Weighted clusters for the mixed-field Ising antiferromagnet on a four-coordinated tetragonal net, J = (1, 1), g = 4, h = 0.8

Spins 1/2 with Pauli matrices X, Y, Z sit on an infinite four-coordinated tetragonal net. Its 3D cell has four sites (A1 to A4), and A2(0,1,0) is A2 shifted by (0,1,0) cells. Each cell's eight bonds form two symmetry classes:
class 1, J₁ = 1: A1–A2(0,1,0), A1–A3(0,0,1), A2–A4(−1,0,1), A3–A4(1,1,0) (making chains)
class 2, J₂ = 1: A1–A2, A1–A3, A2–A4, A3–A4 (making squares)
H = Σ J ZᵢZⱼ − h Σ Xᵢ − g Σ Zᵢ counts each bond once, with g = 4 and h = 0.8. Bound the ground-state energy per site, e.

Bounds are rounded outwards (lower ones down, upper ones up). Unless stated otherwise, gaps and percentages come from the printed numbers.

Let z₁, z₂ be the means of ⟨ZZ⟩ over each class, x that of ⟨X⟩ over the sites and m that of ⟨Z⟩ over the sites. Then e = z₁ + z₂ − 0.8 x − 4m. A site's X term anticommutes with its half of its bonds plus its Z term, of norm 6. Their squares add, so e ≥ −√(0.8² + 6²) ≥ −6.0531.

Any state bounds e from above. These repeat a unit along the given cell vectors, perhaps with commuting or disjoint gates on top, so that interval arithmetic can evaluate them on the infinite lattice.
optimized unit | repeated by | e ≤
four unentangled spins | (1,0,0) (0,1,0) (0,0,1) | −2.4419
four spins with 8 commuting gates exp(−iθSᶻSᶻ), one a bond, in local axes | (1,0,0) (0,1,0) (0,0,1) | −2.4588
one 16-site cluster | (1,0,1) (1,0,−1) (0,2,0) | −2.4522
one 16-site cluster joined by four 4-site gates | (1,1,1) (1,−1,−1) (0,1,−1) | −2.4701

For Anderson's cluster bound, spread one cell's total couplings, 4 for z₁, 4 for z₂, −3.2 for x and −16 for m, over the matching terms in a cluster, to make an operator W. Averaged over its symmetry copies, ⟨W⟩ = 4e in the ground state, so e ≥ λ/4 for its lowest eigenvalue λ. The weights can be tuned, and other terms added with weights that cancel over equivalent places, since neither changes that average. These are five of 36 clusters tried with tuned weights, each the best trade-off of bound and simplicity in its size range, except III, picked as a weaker contrast:
I, A1 with its four neighbours and one further site: A1, A2, A3, A4, A2(0,1,0), A3(0,0,1)
II, a class-2 bond with its six neighbours: A1, A2, A3, A4, A3(0,0,1), A4(−1,0,1), A1(0,−1,0), A2(0,1,0)
III, an octagon: A1, A2, A1(0,−1,0), A2(0,−1,0), A4(−1,−1,1), A3(−1,−1,1), A4(0,0,1), A3(0,0,1)
IV, A1 with its four neighbours and five further sites: A1, A2, A3, A4, A2(0,1,0), A3(0,0,1), A4(1,1,0), A4(−1,0,1), A1(0,−1,0), A1(0,0,−1)
V, a class-2 square with its eight neighbours: A1, A2, A4, A3, A1(0,−1,0), A1(0,0,−1), A2(0,1,0), A3(0,0,1), A2(1,0,−1), A3(−1,−1,0), A4(1,1,0), A4(−1,0,1)

The table has certified lower bounds on e, with the number of free weights in brackets. The gap is from a row's best bound to the best trial state's energy, relative to that energy's magnitude, 2.4701.
cluster | sites | bonds by class | equal weights | tuned weights | added pair terms | added three-site terms | gap | seconds
I | 6 | 2+4 | −3.7647 | −2.5013 (7) | −2.4989 (18) | −2.4985 (42) | 1.1% | 0.2
II | 8 | 4+4 | −3.2468 | −2.4935 (9) | −2.4895 (38) | −2.4894 (162) | 0.78% | 4
III | 8 | 4+4 | −2.5240 | −2.5240 (3) | −2.5240 (7) | none free | 2.2% | 0.1
IV | 10 | 6+4 | −3.8066 | −2.4895 (13) | −2.4863 (79) | not run | 0.66% | 13
V | 12 | 8+4 | −3.7464 | −2.4861 (2) | −2.4860 (3) | not run | 0.64% | 4
On V, tuned weights close 99% of the gap from −3.7464 and added pair terms 0.0078%. The 6 sites of I beat the 8 of III by 0.0255.

Number the sites of II from 1 to 8. Each row's terms share its weight evenly.
for | terms | equal weight | mean in a ground state of that W | tuned weight
z₁ | 1–5, 2–6 | 2 | −0.280 | 2
z₁ | 1–8, 2–7 | 2 | −0.280 | 2
z₂ | 1–2 | 1 | −0.425 | 2.01
z₂ | 1–3, 2–4 | 2 | −0.459 | 1.79
z₂ | 3–4 | 1 | 0.545 | 0.2
x | 1, 2 | −0.8 | 0.684 | −2.52
x | 3, 4 | −0.8 | 0.471 | −0.3
x | 5, 6 | −0.8 | 0.213 | −0.19
x | 7, 8 | −0.8 | 0.213 | −0.19
m | 1, 2 | −4 | −0.264 | −10.28
m | 3, 4 | −4 | 0.771 | −2.06
m | 5, 6 | −4 | 0.972 | −1.83
m | 7, 8 | −4 | 0.972 | −1.83
Equal weights let m be −0.264 on site 1 but 0.972 on the equivalent site 5. Tuning gives these two terms the weights −5.1 and −0.92, and both means become 0.596 in a mixture of the tuned W's lowest states. With these rounded weights, interval Cholesky factorization proves W ≥ −9.9738, so e ≥ −2.4935.

That optimum still tells apart operators that the lattice makes equivalent. Added terms equalize the sets (a) and (b) in turn, each the best of up to four tried, using two of the 29 further free weights.
set | added terms | mean just before its turn | weight
(a) | Z₂Z₈, Z₁Z₇ | 0.453 | −0.12
(a) | Z₃Z₅, Z₄Z₆ | 0.544 | 0.12
(b) | Y₁Y₆, Y₂Y₅ | −0.025 | 0.07
(b) | Y₄Y₇, Y₃Y₈ | −0.148 | −0.07
The 13 earlier weights are now 1.97, 2.03, 2.08, 1.94, −0.02, −2.75, −0.06, −0.14, −0.25, −10.65, −1.68, −1.82, −1.85. With this rounding, W ≥ −9.9619, so e ≥ −2.4905, a gain of 0.003. With unrounded weights, the two steps bring 58% and 42% of the gain. The table's −2.4895 comes from a separate certificate, with all 38 free weights tuned to seven decimals.

The best lower bound is the table's entry for V with added pair terms, whose certificate isn't printed. So −2.4860 ≤ e ≤ −2.4701, which is 0.0282 to 0.0441 below the unentangled state's −2.4419. Diagonalizing 16 sites with periods (1,1,1) (1,1,−1) (1,−1,−1) gives an uncertified −2.4813.
uncertified mean | optimum of cluster V | best trial state | difference × coefficient in e
z₁ | 0.2475 | 0.3735 | 0.1260
z₂ | 0.2507 | 0.3720 | 0.1213
x | 0.6702 | 0.6706 | −0.0003
m | 0.6120 | 0.6698 | −0.2312
The last column adds up to 0.0158, which differs from cluster V's gap of 0.0159 owing to rounding.

Retuning cluster IV, without added terms, at other values of h gives these bounds, beside its uncertified means:
h | e ≥ | z₁ | z₂ | x | m
0.2 | −2.1124 | 0.23 | 0.23 | 0.58 | 0.61
0.4 | −2.2319 | 0.23 | 0.23 | 0.61 | 0.61
0.6 | −2.3578 | 0.23 | 0.24 | 0.64 | 0.61
1 | −2.6264 | 0.22 | 0.23 | 0.70 | 0.60
1.2 | −2.7678 | 0.22 | 0.22 | 0.72 | 0.59
1.6 | −3.0626 | 0.20 | 0.21 | 0.75 | 0.57
Used as a trial state at another h, the original ground state has energy e + (−x)(h − 0.8), which can't be below that row's bound. Since e ≤ −2.4701, h = 1.6 gives x ≤ (−3.0626 + 2.4701)/(−0.8) ≤ 0.741 and h = 0.2 gives x ≥ (−2.1124 + 2.4701)/0.6 ≥ 0.596.